Classical Heisenberg spins on the breathing kagome lattice, with J₁, J₂ and J₄′

The infinite breathing kagome lattice has sites (0,0), (2,0), (0,2), repeated with periods (5,0) and (0,5), with metric R² = x² + xy + y². Each site has a classical unit vector S in three dimensions, and H = Σ J Sᵢ·Sⱼ, counting each pair once, with couplings labelled by symmetry class.

class | R² | example | pairs per site
1 | 4 | (0,0) to (2,0) | 1
2 | 9 | (−3,0) to (0,0) | 1
4′ | 25 | (0,2) to (5,2) | 1

Bound the ground-state energy per site, E₀, for (J₁, J₂, J₄′) = (5, −2, 3), (−4, 1, 1), (3, 1, −1) and (10, 8, 5).

The Luttinger–Tisza method relaxes |S| = 1 on every site to ⟨|S|²⟩ = 1 on average. The energy is then a quadratic form in Fourier modes, so E₀ ≥ min λ(k), where λ is the lowest eigenvalue of Λ = ½ Σ J e^(ik·r), summed over the separations r from one sublattice to another. Here k·r = ux + vy, and the sublattices are those of (0,0), (0,2) and (2,0). The nonzero upper entries are
Λ₁₁ = J₄′ cos(5u−5v)
Λ₁₂ = (1/2)J₁ e^(2iv) + (1/2)J₂ e^(−3iv)
Λ₁₃ = (1/2)J₁ e^(2iu) + (1/2)J₂ e^(−3iu)
Λ₂₂ = J₄′ cos 5u
Λ₂₃ = (1/2)J₁ e^(i(2u−2v)) + (1/2)J₂ e^(i(−3u+3v))
Λ₃₃ = J₄′ cos 5v

Symmetric points of the zone, with some exact eigenvalues, are:
k₁ = (0°, 0°): (2J₄′ − J₁ − J₂)/2 (×2), J₁ + J₂ + J₄′
k₂ = (36°, 0°): (−J₁ − J₂ − 2J₄′)/2, and two more
k₃ = (−24°, 24°): (−J₁ − J₂ − J₄′)/2, (2J₁ − J₂ − J₄′)/2, (2J₂ − J₁ − J₄′)/2

For (5, −2, 3), in terms of each class's mean C = ⟨Sᵢ·Sⱼ⟩, the energy per site is E = 5C₁ − 2C₂ + 3C₄′ ≥ −10. A squared sum of the spins a, b, c, … of a cluster is never negative, and averaging it over the cluster's symmetry images constrains these means. Brackets give the classes of its pairs.
On the equilateral triangle a (0,0), b (2,0), c (0,2) [all pairs in class 1], ⟨|a + b + c|²⟩ = 3 + 6C₁, so L₁ = 1 + 2C₁ ≥ 0.
On the 4-site cluster a (2,0), b (5,0), c (0,2), d (2,5) [ac in class 1; ab in 2; bc, bd, cd in a further class 3, with R² = 19; ad in 4′], ⟨|3a − b + 2c + 2d|²⟩ = 18 + 12C₁ − 6C₂ + 12C₄′, so L₂ = 3 + 2C₁ − C₂ + 2C₄′ ≥ 0. So E + 6 = L₁ + (3/2)L₂ + (1/2)(1 − C₂) ≥ 0.
In floating point, λ = 3/2, −4.6871, −6 at the symmetric points. The least found is −6, at k₃.
Coplanar spins at azimuth k·r + φ on the site at r (one φ for each sublattice), with k = (24°, −24°), φ = (0°, −72°, 72°), all at polar angle 90° (as whenever none is given), have C = (−1/2, 1, −1/2) and E = −6. So E₀ = −6. Relative to the size of the upper bound, the gaps were 67% (bonds) and 0 (squares). The lower bound used only ⟨|S|²⟩ = 1, so it holds for every mode. The uniform mode has eigenvalue 6, so at magnetization M, E ≥ −6 + 12M², and a field h ≥ 24, which adds −hM, saturates the spins.

For (−4, 1, 1), E = −4C₁ + C₂ + C₄′ ≥ −6.
On the sites of L₂, ⟨|3a + 2b − c + 2d|²⟩ = 18 − 6C₁ + 12C₂ + 12C₄′, so L₃ = 3 − C₁ + 2C₂ + 2C₄′ ≥ 0. So E + 5 = (1/2)L₃ + (7/2)(1 − C₁) ≥ 0.
Here λ = −2, −4.6949, −5 at the symmetric points. The least found is −5, at k₃.
Coplanar spins with k = (24°, −24°), φ = (0°, 48°, −48°) have C = (1, −1/2, −1/2) and E = −5. So E₀ = −5. The gaps were 20% (bonds) and 0 (squares).

For (3, 1, −1), E = 3C₁ + C₂ − C₄′ ≥ −5.
On (0,−3), (−3,0), (0,0) [all pairs in class 2], ⟨|a + b + c|²⟩ = 3 + 6C₂, so L₄ = 1 + 2C₂ ≥ 0. So E + 3 = (3/2)L₁ + (1/2)L₄ + (1 − C₄′) ≥ 0.
Here λ = −3, −1.4495, −3/2 at the symmetric points. The least found is −3, at k₁.
Coplanar spins with k = (0°, 0°), φ = (0°, 120°, −120°) have C = (−1/2, −1/2, 1) and E = −3. So E₀ = −3. The gaps were 67% (bonds) and 0 (squares).

For (10, 8, 5), E = 10C₁ + 8C₂ + 5C₄′ ≥ −23. Better, E + 14 = 5L₁ + 4L₄ + 5(1 + C₄′) ≥ 0.
Here λ = −4, −14, −23/2 at the symmetric points. The least found is −14, at k₂.
Coplanar spins with k = (24°, −24°), φ = (0°, 168°, −168°) have C = (−1/2, −1/2, −1/2) and E = −23/2. Noncoplanar spins with periods (10,0), (0,10), pointing along [1,0,1] at (0,0); [0,1,−1] at (2,0); [−1,−1,0] at (0,2); [−1,0,1] at (5,0); [1,0,−1] at (0,5); [−1,1,0] at (0,−3); [0,−1,−1] at (−3,0); [1,1,0] at (5,2); [0,−1,1] at (2,5); [−1,0,−1] at (5,5); [1,−1,0] at (5,−3); [0,1,1] at (−3,5), have C = (−1/2, −1/2, −1) and E = −14. So E₀ = −14. The gaps were 64% (bonds) and 0 (squares).